A ladder of bounds on the lowest ¹A₁′, ³E′ and ¹E′ levels of He₄⁶⁺ (centred triangle, R = 0.8 bohr)

Two electrons move in the continuum around fixed nuclei: He(2), He(3) and He(4) form an equilateral triangle, at a distance R from He(1) at its centre, where R = 0.8. In atomic units Ĥ = h₁ + h₂ + 1/r₁₂, with h = −∇²/2 − 2/r_He(1) − 2/r_He(2) − 2/r_He(3) − 2/r_He(4). Energies omit the nuclear repulsion, 3·4/0.8 + 3·4/1.386 ≈ 23.66. The point group is D3h, with He(1) at (0, 0, 0), He(2) at (0.80, 0, 0), He(3) at (−0.40, 0.69, 0) and He(4) at (−0.40, −0.69, 0). In each of the sectors ¹A₁′ (totally symmetric), ³E′ (transforming like x) and ¹E′, the levels are E₀ ≤ E₁ ≤ …, with each multiplet counted once. Enclose E₀.

Bounds are rounded outwards (lower ones and ρ down, upper ones up). Percentage gaps come from the printed numbers.

The simplest bound unites the centres. With the hydrogen-like g_A = −∇²/2 − 8/r_A, h = (1/4)g_He(1) + (1/4)g_He(2) + (1/4)g_He(3) + (1/4)g_He(4), so dropping the repulsion and filling each g's shells gives at least −64 for singlets (1s²) and −40 for triplets (1s 2s). The states of h below −2.35 are counted by the eigenvalues above 1 of its Birman–Schwinger kernel. Expanding that in 1540 Sturmians, with a bound on the rest, shows that eigenvalue number 15 is at most 0.954, so there are only 14: 4×a₁′ + 3×e′ + 2×a₂″ + e″. Gaussian orbitals |i⟩ approximate those, and 2×e′ + 2×a₁′ + e″ + a₂″ more allow for correlation. Bounds on their residuals prove h ≥ Σ eᵢ|i⟩⟨i| − 2.35(1 − P), where P projects on all 23. These are the main ones used below, with their radius about the centre of charge, their mean inverse distance from each kind of centre (which shows where they sit) and their e:

orbital | √⟨r²⟩ | ⟨1/r_He(1)⟩ | ⟨1/r_He(2)⟩ | e
1a₁′ | 0.661 | 2.34 | 1.29 | −9.286
1e′ | 0.981 | 1.23 | 1.34 | −6.493
2a₁′ | 1.31 | 1.47 | 0.97 | −4.562
2e′ | 1.4 | 0.85 | 0.87 | −3.685
3a₁′ | 1.6 | 0.76 | 0.76 | −3.274
3e′ | 2.1 | 0.65 | 0.62 | −2.929

¹A₁′ has 6·7/2 (a₁′⊗a₁′) + 5·6/2 (e′⊗e′) + 3·4/2 (a₂″⊗a₂″) + 2·3/2 (e″⊗e″) = 45 configurations. ³E′ has 6·5 (a₁′⊗e′) + 5·4/2 (e′⊗e′) + 3·2 (a₂″⊗e″) + 2·1/2 (e″⊗e″) = 47 configurations. ¹E′ has 6·5 (a₁′⊗e′) + 5·6/2 (e′⊗e′) + 3·2 (a₂″⊗e″) + 2·3/2 (e″⊗e″) = 54 configurations. Without repulsion a configuration has its bare energy, the sum of its e. A state with an electron outside P is only known to lie above −9.286 − 2.35 = −11.636, a ceiling on every bound from these orbitals. Bazley's projection restores part of the repulsion: by Cauchy–Schwarz, 1/r₁₂ is at least the operator that is (Q r₁₂ Q)⁻¹ on a set Q of configurations and 0 elsewhere, so that replacement lowers every level.

Alone in Q, a configuration is lifted by 1/⟨r₁₂⟩, which is less than its true ⟨1/r₁₂⟩, while the others stay at their bare energies. The lowest few are:

sector | configuration | bare | ⟨r₁₂⟩ | bare + 1/⟨r₁₂⟩ | ⟨1/r₁₂⟩
¹A₁′ | (1a₁′)² | −9.286 − 9.286 = −18.572 | 0.8513 | −17.40 | 1.54
¹A₁′ | 1a₁′ 2a₁′ | −9.286 − 4.562 = −13.848 | 1.304 | −13.08 | 1.19
¹A₁′ | (1e′)² | −6.493 − 6.493 = −12.986 | 1.139 | −12.11 | 1.31
¹A₁′ | 1a₁′ 3a₁′ | −9.286 − 3.274 = −12.560 | 1.624 | −11.94 | 0.763
³E′ | 1a₁′ 1e′ | −9.286 − 6.493 = −15.779 | 1.239 | −14.97 | 0.924
³E′ | 1a₁′ 2e′ | −9.286 − 3.685 = −12.971 | 1.476 | −12.29 | 0.791
³E′ | 1a₁′ 3e′ | −9.286 − 2.929 = −12.215 | 2.056 | −11.73 | 0.582
³E′ | 1e′ 2a₁′ | −6.493 − 4.562 = −11.055 | 1.642 | −10.45 | 0.756
¹E′ | 1a₁′ 1e′ | −9.286 − 6.493 = −15.779 | 0.9494 | −14.73 | 1.37
¹E′ | (1e′)² | −6.493 − 6.493 = −12.986 | 1.272 | −12.20 | 1.05
¹E′ | 1a₁′ 2e′ | −9.286 − 3.685 = −12.971 | 1.451 | −12.28 | 0.874
¹E′ | 1a₁′ 3e′ | −9.286 − 2.929 = −12.215 | 2.041 | −11.73 | 0.653

With Q made of all configurations of the lowest orbitals (12 s in all), each sector's first two levels are bounded as follows:

orbitals | size of Q in ¹A₁′ | E₀ ≥ | E₁ ≥ | size of Q in ³E′ | E₀ ≥ | E₁ ≥ | size of Q in ¹E′ | E₀ ≥ | E₁ ≥
1 | 1 | −17.398 | −13.848 | 0 | −15.779 | −12.971 | 0 | −15.779 | −12.986
3 | 2 | −17.354 | −13.848 | 1 | −14.973 | −12.971 | 2 | −14.706 | −12.971
4 | 3 | −17.347 | −13.848 | 1 | −14.973 | −12.971 | 2 | −14.706 | −12.971
5 | 5 | −17.290 | −13.001 | 2 | −14.946 | −12.971 | 3 | −14.706 | −12.971
8 | 10 | −17.288 | −12.998 | 7 | −14.939 | −12.288 | 9 | −14.686 | −12.326
14 | 20 | −17.268 | −12.954 | 17 | −14.922 | −12.284 | 21 | −14.653 | −12.319
19 | 31 | −17.253 | −12.946 | 31 | −14.916 | −12.247 | 37 | −14.628 | −12.297
23 | 45 | −17.199 | −12.852 | 47 | −14.890 | −12.242 | 54 | −14.574 | −12.289

For a normalized ψ of K symmetrized correlated Gaussians, λ = ⟨Ĥ⟩ is an upper bound and r = (Ĥ − λ)ψ is the residual. If λ < ρ ≤ E₁, then (Ĥ − E₀)(Ĥ − ρ) ≥ 0, which gives Temple's E₀ ≥ λ − ‖r‖²/(ρ − λ). Even with half its kinetic energy, h is certified to stay above −11.9. So with T the electrons' kinetic energy and any s > 0, Ĥ + c ≥ (T + s)/2 for c = 23.8 + s/2. Dividing the product by Ĥ + c discounts the residual's short wavelengths, and gives the weighted bound E₀ ≥ λ − μ(ρ + c)/(ρ − λ) for a certified μ ≥ 2⟨r|(T + s)⁻¹|r⟩. Both norms are rounded up far enough to cover the rounding of λ.

¹A₁′ has ρ = −12.852, s = 5 and c = 26.3:

K | λ | ‖r‖² | μ | Temple's bound | weighted bound | seconds
4 | −17.077 | 11.4 | 0.113 | −19.78 | −17.437 | 0.1
8 | −17.111 | 7.17 | 0.0362 | −18.80 | −17.226 | 0.3
16 | −17.1248 | 3.72 | 0.00702 | −17.996 | −17.1469 | 0.8
32 | −17.12733 | 1.51 | 0.00102 | −17.481 | −17.13054 | 2.5
64 | −17.127672 | 0.541 | 8.59×10⁻⁵ | −17.255 | −17.127943 | 8.5
128 | −17.1277000 | 0.276 | 8.00×10⁻⁶ | −17.1923 | −17.1277252 | 31
256 | −17.12770254 | 0.108 | 1.19×10⁻⁶ | −17.1530 | −17.12770629 | 120

In the last row ρ − λ = 4.27570254, so the weighted bound subtracts 1.19×10⁻⁶·13.448/4.27570254 ≤ 0.00000375.

³E′ has ρ = −12.242, s = 5 and c = 26.3:

K | λ | ‖r‖² | μ | Temple's bound | weighted bound | seconds
4 | −14.774 | 13.1 | 0.199 | −19.95 | −15.879 | 0.1
8 | −14.844 | 8.16 | 0.0614 | −17.99 | −15.176 | 0.3
16 | −14.8691 | 4.10 | 0.0143 | −16.43 | −14.9457 | 0.7
32 | −14.8740 | 2.45 | 0.00257 | −15.805 | −14.8878 | 2.2
64 | −14.87501 | 0.771 | 0.000296 | −15.168 | −14.87660 | 7.3
128 | −14.875118 | 0.370 | 3.49×10⁻⁵ | −15.016 | −14.875305 | 31
256 | −14.8751297 | 0.147 | 5.54×10⁻⁶ | −14.9310 | −14.8751593 | 110

In the last row ρ − λ = 2.6331297, so the weighted bound subtracts 5.54×10⁻⁶·14.058/2.6331297 ≤ 0.0000296.

¹E′ has ρ = −12.289, s = 5 and c = 26.3:

K | λ | ‖r‖² | μ | Temple's bound | weighted bound | seconds
4 | −14.341 | 15.5 | 0.307 | −21.90 | −16.438 | 0.2
8 | −14.456 | 10.7 | 0.0980 | −19.40 | −15.090 | 0.4
16 | −14.492 | 5.63 | 0.0247 | −17.05 | −14.650 | 0.9
32 | −14.5014 | 2.94 | 0.00409 | −15.84 | −14.5274 | 2.3
64 | −14.50288 | 1.13 | 0.000499 | −15.014 | −14.50604 | 7.3
128 | −14.503062 | 0.433 | 6.19×10⁻⁵ | −14.699 | −14.503454 | 26
256 | −14.5030815 | 0.149 | 8.39×10⁻⁶ | −14.5704 | −14.5031346 | 100

In the last row ρ − λ = 2.2140815, so the weighted bound subtracts 8.39×10⁻⁶·14.011/2.2140815 ≤ 0.0000531.

Here are the lower bounds together. In brackets is each one's gap to the best upper bound, relative to the ionization energy (the ion's ground energy, from a separate trial function, less this level's upper bound: −9.285 + 17.127 = 7.842 for ¹A₁′, −9.285 + 14.875 = 5.590 for ³E′, −9.285 + 14.503 = 5.218 for ¹E′).

method | ¹A₁′ | ³E′ | ¹E′
united centres | −64 (598%) | −40 (449%) | −64 (949%)
bare | −18.572 (18%) | −15.779 (16%) | −15.779 (24%)
Bazley, one configuration | −17.398 (3.4%) | −14.973 (1.8%) | −14.726 (4.3%)
Bazley, 23 orbitals | −17.199 (0.91%) | −14.890 (0.27%) | −14.574 (1.4%)
Temple | −17.1530 (0.32%) | −14.9310 (1.0%) | −14.5704 (1.3%)
weighted | −17.12770629 (0.000048%) | −14.8751593 (0.00053%) | −14.5031346 (0.0010%)
E₀ ∈ | [−17.12770629, −17.12770254] | [−14.8751593, −14.8751297] | [−14.5031346, −14.5030815]

³E′ − ¹A₁′ is in [2.25254324, 2.25257659], and the first row whose bound on ³E′ proves that order is "bare". ¹E′ − ¹A₁′ is in [2.62456794, 2.62462479], and the first row whose bound on ¹E′ proves that order is "bare". Adding at least 23.660 for the centres puts ¹A₁′ above 6.532, at least 10.532 above separated ground-state He⁺ + He⁺ + He²⁺ + He²⁺ (−2 − 2 = −4). Adding at least 23.660 for the centres puts ³E′ above 8.784, at least 12.784 above separated ground-state He⁺ + He⁺ + He²⁺ + He²⁺. The lowest triplet is ³E′, as the same methods give ³A₂″ ≥ −13.316, ³A₁′ ≥ −13.049, ³A₂′ ≥ −12.212 and at least −11.805 in every other sector. The last trial functions have these means, which are not bounds (Σ runs over the electrons, and equivalent centres are averaged):

state | kinetic energy | r₁₂ | 1/r₁₂ | Σ1/r_He(1) | Σ1/r_He(2)
¹A₁′ | 5.669 | 0.946 | 1.352 | 4.356 | 2.573
³E′ | 6.802 | 1.29 | 0.881 | 3.447 | 2.611
¹E′ | 6.719 | 1.07 | 1.183 | 3.488 | 2.571